Error bounds on the number of promoted electrons in H₂NO

H₂NO is planar (yz), with N–O in that order along the twofold axis z. It has N–H = 1.02 Å, N–O = 1.27 Å and ∠HNO = 121°. Ĥ is the Coulomb Hamiltonian of 11 electrons (6 more are frozen) in 9 orbitals: 4a₁² 1b₂² 5a₁² 1b₁² 2b₂² 2b₁¹ of Hartree–Fock (ROHF) in cc-pVDZ, and the 3 virtual combinations closest to the STO-3G space. Its rounded integrals define a finite-basis problem, not the continuum one. Energies are in mEh, with totals counted from E(ROHF) = −130.397 Eh. The spin-averaged Fock levels are 4a₁ −1030 (47% on N), 1b₂ −741 (53% on N), 5a₁ −658 (65% on O), 1b₁ −548 (74% on N), 2b₂ −467 (82% on O), 2b₁ −120 (75% on O), 6a₁ 489 (55% on H), 3b₂ 637 (56% on H) and 7a₁ 699 (52% on N). Percentages are uncertified weights of orbitals on sets of like atoms and, below, of vectors in excitations i → a of the ROHF determinant (only the largest are listed).

ψ is the lowest of 1496 ²B₁ states (in C₂v), and A is the number of promoted electrons, the total occupation of the orbitals that ROHF leaves empty. Operators are projected on these states. Enclose ⟨A⟩ in ψ from the means E, a and standard deviations σ, Δ of Ĥ, A in trial states φ: configuration interaction truncated by excitation rank. A sharp floor under the second level may be used. Bounds are rounded outwards. Widths are taken from the printed bounds; other table entries, intermediate steps and diagnostics use unrounded values.

As an exception, ratios quoted in the text come from the printed numbers. Bounds on sin θ are rounded up, and the worst-case cos θ down.

The one-electron matrix of A has the rounded eigenvalues 0 (×6), 1 (×3). Filling the unrounded ones from either end with 6 up spins and 5 down spins gives A₋ = 0 ≤ A ≤ A₊ = 6. The determinant is an eigenstate of A, with Δ = 0, and its σ² = 374² is 14% 5a₁ 1b₁ → 2b₁ 7a₁, 12% 4a₁ 1b₂ → 6a₁ 3b₂ and 12% 5a₁² → 7a₁². The second ²B₁ level (88% 1b₁ → 2b₁), rounded down, is β = 192. A verified Cholesky factorization of Ĥ − β plus a rank-one term proves that only ψ lies below it (this step needs the whole matrix, and is not timed below).

Write ψ = φ cos θ + χ sin θ, with χ ⊥ φ. Any admixture of levels above β adds to the spread of φ's energy, so (Temple, Eckart) tan θ ≤ σ/(β − E), which for CISD is 98.86/(192 + 73.7): at worst, sin θ = 0.349 and cos θ = 0.9371. If B ⪰ 0 has mean b in φ, Cauchy–Schwarz gives ⟨B⟩ ≥ ⟨ψ|B|φ⟩²/b ≥ (b cos θ − Δ sin θ)²/b for a positive bracket (Weinhold). Here a = 0.066 and Δ = 0.3311. For B = A the bracket is 0.066×0.9371 − 0.3311×0.349 = −0.054, which adds nothing to A₋. For B = 6 − A the bracket is 5.934×0.9371 − 0.3311×0.349 = 5.445, so ⟨A⟩ ≤ 6 − 5.445²/5.934 ≈ 1.01.

The same steps for each trial state, with the milliseconds taken to find it, give:
φ | dimension | ms | E | σ | a | Δ | sin θ ≤ | lower | upper
ROHF | 1 | <0.1 | 0.0 | 374 | 0.000 | 0 | 0.890 | A₋ | 4.75
CIS | 14 | 0.3 | −1.1 | 373 | 0.001 | 0.0342 | 0.888 | A₋ | 4.76
CISD | 118 | 3 | −73.7 | 98.9 | 0.066 | 0.331 | 0.349 | A₋ | 1.01
CISDT | 458 | 19 | −75.0 | 84.4 | 0.070 | 0.340 | 0.302 | A₋ | 0.81
CISDTQ | 995 | 140 | −77.0 | 13.9 | 0.075 | 0.356 | 0.0518 | 0.042 | 0.128
CISDTQ5 | 1376 | 290 | −77.0 | 8.46 | 0.075 | 0.357 | 0.0315 | 0.054 | 0.104
CISDTQ56 | 1488 | 330 | −77.0 | 0.665 | 0.0752 | 0.357 | 0.00248 | 0.0734 | 0.0771

The width at CISDTQ56 is 4.9% of 0.0752, the distance from ROHF's 0 to the uncertified true 0.0752.

Diagonalization (uncertified) gives E₀ = −77.04 and ⟨A⟩ = 0.07521, and locates the slack. For some of the trial states, the table compares the bound on sin θ that an exact E₀ would allow with the true value, and then shows what the error χ is made of and how much it changes ⟨A⟩:
φ | E − E₀ | Eckart's √((E − E₀)/(β − E₀)) | true sin θ | χ | cosine of χ and (A − a)φ | linear term, sin 2θ ⟨χ, Aφ⟩ | ⟨A⟩ − a
CISD | 3.3 | 0.12 | 0.040 | 39% triples | 0.21 | 0.0056 | 0.0091
CISDT | 2.0 | 0.088 | 0.026 | 89% quadruples | 0.20 | 0.0036 | 0.0057
CISDTQ | 0.044 | 0.013 | 0.0032 | 71% 5-fold excitations | 0.072 | 0.00017 | 0.00021
CISDTQ5 | 0.014 | 0.0072 | 0.0016 | 98% 6-fold excitations | 0.042 | 4.9×10⁻⁵ | 6.3×10⁻⁵
CISDTQ56 | 7.4×10⁻⁵ | 0.00053 | 0.00011 | 98% 7-fold excitations | 0.0055 | 4.4×10⁻⁷ | 5.2×10⁻⁷

At CISDT, the bound on sin θ is 12 times the truth: it allows for an error only 269 above E₀, while the root-mean-square excitation is 3240. For CISDT, (A − a)φ is 91% doubles and χ mainly quadruples, and taking the two as parallel overstates the linear term 5.0-fold.

With CISDTQ56's sin θ ≤ 0.00248, other observables are bounded too:
observable | range | ROHF | a | Δ | lower | upper
dipole moment μ_z, Σqz over all charges q, about the centre of nuclear charge (in D) | [−20.3, 35.9] | −2.758 | −2.901 | 4.85 | −2.926 | −2.877
occupation of 6a₁, the number of electrons in that orbital | [0, 2] | 0 | 0.0243 | 0.184 | 0.0233 | 0.0253

Varying N–O, with new orbitals, CISDTQ56 gives:
N–O | β − E | σ | sin θ ≤ | range | a | Δ | lower | upper
1.10 Å | 375 | 0.605 | 0.00162 | [0, 6] | 0.0621 | 0.330 | 0.0610 | 0.0633
1.27 Å | 269 | 0.665 | 0.00248 | [0, 6] | 0.0752 | 0.357 | 0.0734 | 0.0771
1.50 Å | 173 | 0.647 | 0.00375 | [0, 6] | 0.1134 | 0.430 | 0.1101 | 0.1167
1.70 Å | 114 | 1.32 | 0.0116 | [0, 6] | 0.169 | 0.522 | 0.157 | 0.183
2.00 Å | 60 | 2.46 | 0.0410 | [0, 6] | 0.31 | 0.690 | 0.25 | 0.38

So ⟨A⟩ rises at each step from 1.10 Å to 2.00 Å.